A moment hierarchy for spins 5/2 on a 9-site fragment of the face-centred cubic lattice

All 9 sites have spin s = 5/2. H = Σ J Sᵢ·Sⱼ over 16 bonds:
J = 1 on 1–3, 1–4, 1–6, 1–8, 2–5, 2–7, 2–9, 3–5, 3–7, 3–8, 4–6, 4–8, 5–7, 5–9, 6–8, 7–9
It has 1.0×10⁷ states and 32 site symmetries. Enclose its ground-state energy E₀.

Bounds are rounded outwards (lower ones down, upper ones up). Gaps and percentages come from the printed bounds.

Luttinger–Tisza. As a matrix, J + diag(μ) ⪰ 0 for μ = 2 on {1,5,7,8}, 1 on {2,4,6,9} and 4 on {3}. Then H + ½Σ μSᵢ² is a sum of squares, and E₀ ≥ −½Σ μ s(s+1) = −½(4×2×8.75 + 4×1×8.75 + 4×8.75) ≥ −70.000. With s² instead, unentangled states have ⟨H⟩ ≥ −50.000.

Or split H into solvable pieces and their symmetry images, and add up the minima. S(A) sums the spins on the sites A:
  S₃·S(1,5,7,8) ≥ −(5/2)×(10 + 1) = −27.5
  0.5 S(1,4,6,8)² ≥ 0; likewise S(2,5,7,9)²
Subtract the squares' s(s+1) terms, 4×8.75 = 35. So E₀ ≥ −27.5 − 35 = −62.5. Luttinger–Tisza's optimum would make S₃·S(1,5,7,8) ≈ −35.0, below its minimum.

From above, couple spins of sizes a and b to c (a ⊗ b → c), step by step. In a coupled state Sᵢ acts as gᵢS(A) (projection theorem), with g = 1 at first. Joining A to B adds the energy K times the product S(A)·S(B), where K = Σ J gᵢgⱼ over the bonds between them:
  Align S(1,8) to 5: g = 1/2, inner bonds 1×6.25 = 6.25.
  Align S(2,9) to 5: g = 1/2, inner bonds 1×6.25 = 6.25.
  Align S(3,4,6) to 15/2: g = 1/3, inner bonds 1×6.25 = 6.25.
  Align S(5,7) to 5: g = 1/2, inner bonds 1×6.25 = 6.25.
  S(1,8) with S(3,4,6), 5 ⊗ 15/2 → 5/2: product (8.75 − 30 − 63.75)/2 = −42.5, K = 6×1×(1/3)×(1/2) = 1, energy −42.5; g scales by (30 − 42.5)/8.75 = −10/7 and 17/7.
  S(1,3,4,6,8) with S(2,9), 5/2 ⊗ 5 → 15/2: product (63.75 − 8.75 − 30)/2 = 12.5, K = 0, energy 0; g scales by (8.75 + 12.5)/63.75 = 1/3 and 2/3.
  S(1,2,3,4,6,8,9) with S(5,7), 15/2 ⊗ 5 → 5/2: product (8.75 − 63.75 − 30)/2 = −42.5, K = 4×1×(1/3)×(1/2) + 2×1×(17/63)×(1/2) = 59/63, energy −5015/126.
So E₀ ≤ 4×6.25 − 42.5 − 5015/126 = −3610/63, with S = 5/2.

Matrix-product states of spin 5/2 keeping 10, 30 and 36 multiplets (2 s) certify E₀ ≤ −58.725, −58.735 and −58.735. From below, minimize ⟨H⟩ over moments that obey ⟨O†O⟩ ≥ 0 for O in a growing span of operators, and two commutator conditions that any ground state meets. Quadratics are Sᵢ·Sⱼ, Sᵢ×Sⱼ and the symmetric traceless tensors SᵢᵃSⱼᵇ (also with i = j). Gaps are relative to the best trial energy, −58.735:
  the identity and the 9 spins, which is Luttinger–Tisza with the best μ (8 moments, <0.1 s): E₀ ≥ −70.000, gap 19%
  + quadratics on the 16 bonds (61 moments, <0.1 s): E₀ ≥ −59.332, gap 1.0%
  + quadratics on 24 pairs within distance 2 (80 moments, <0.1 s): E₀ ≥ −59.051, gap 0.54%
  + quadratics on all 36 pairs (89 moments, 0.1 s): E₀ ≥ −59.016, gap 0.48%
  + ⟨[H, Sᵢ·Sⱼ×Sₖ]⟩ = 0 (89 moments, <0.1 s): E₀ ≥ −58.991, gap 0.44%
  + ⟨[O†, [H, O]]⟩ ≥ 0 (89 moments, 0.2 s): E₀ ≥ −58.982, gap 0.42%
  + Sᵢ(Sⱼ·Sₖ) and Sᵢ·Sⱼ×Sₖ on connected sites (299 moments, 0.4 s): E₀ ≥ −58.896, gap 0.27%
So −6.5440 ≤ E₀/9 ≤ −6.5261. Entanglement gains at least −50 + 58.735 = 8.735, and the enclosure's width, 0.161, is 1.8% of that.

The quadratics gain 10.984 in reaching −59.016. That bound falls to −59.932 (8% of the gain lost) without Sᵢ·Sⱼ, falls to −66.869 (71% of the gain lost) without Sᵢ×Sⱼ and barely changes without the tensors.

Uncertified mean ⟨Sᵢ·Sⱼ⟩ in the last relaxation (trial state in brackets):
  distance 1: −6.64 (−6.61) on 4 pairs like 1–3, −6.65 (−7.16) on 8 pairs like 1–4, 6.25 (6.25) on 2 pairs like 1–8, 4.17 (6.25) on 2 pairs like 2–9
  distance 2: 5.46 (5.44) on 4 pairs like 1–5, 5.54 (6.01) on 4 pairs like 2–3
  distance 3: −5.06 (−5.48) on 8 pairs like 1–2
  distance 4: 4.58 (5.44) on 4 pairs like 2–4
The pieces' gap of 6.4% arises as the trial state's unrounded correlations give S₃·S(1,5,7,8) ≈ −26.5 against −27.5 and 0.5 S(1,4,6,8)² ≈ 1.4 against 0.

With ⟨H⟩ at most the trial energy, quadratics and commutators certify that in any ground state ⟨Sᵢ·Sⱼ⟩, averaged over the 2 pairs like 1–8, is in [5.92, 6.25], out of [−8.75, 6.25]. Likewise 1.2 ≤ S(S+1) ≤ 9, so the total spin is between 3/2 and 5/2.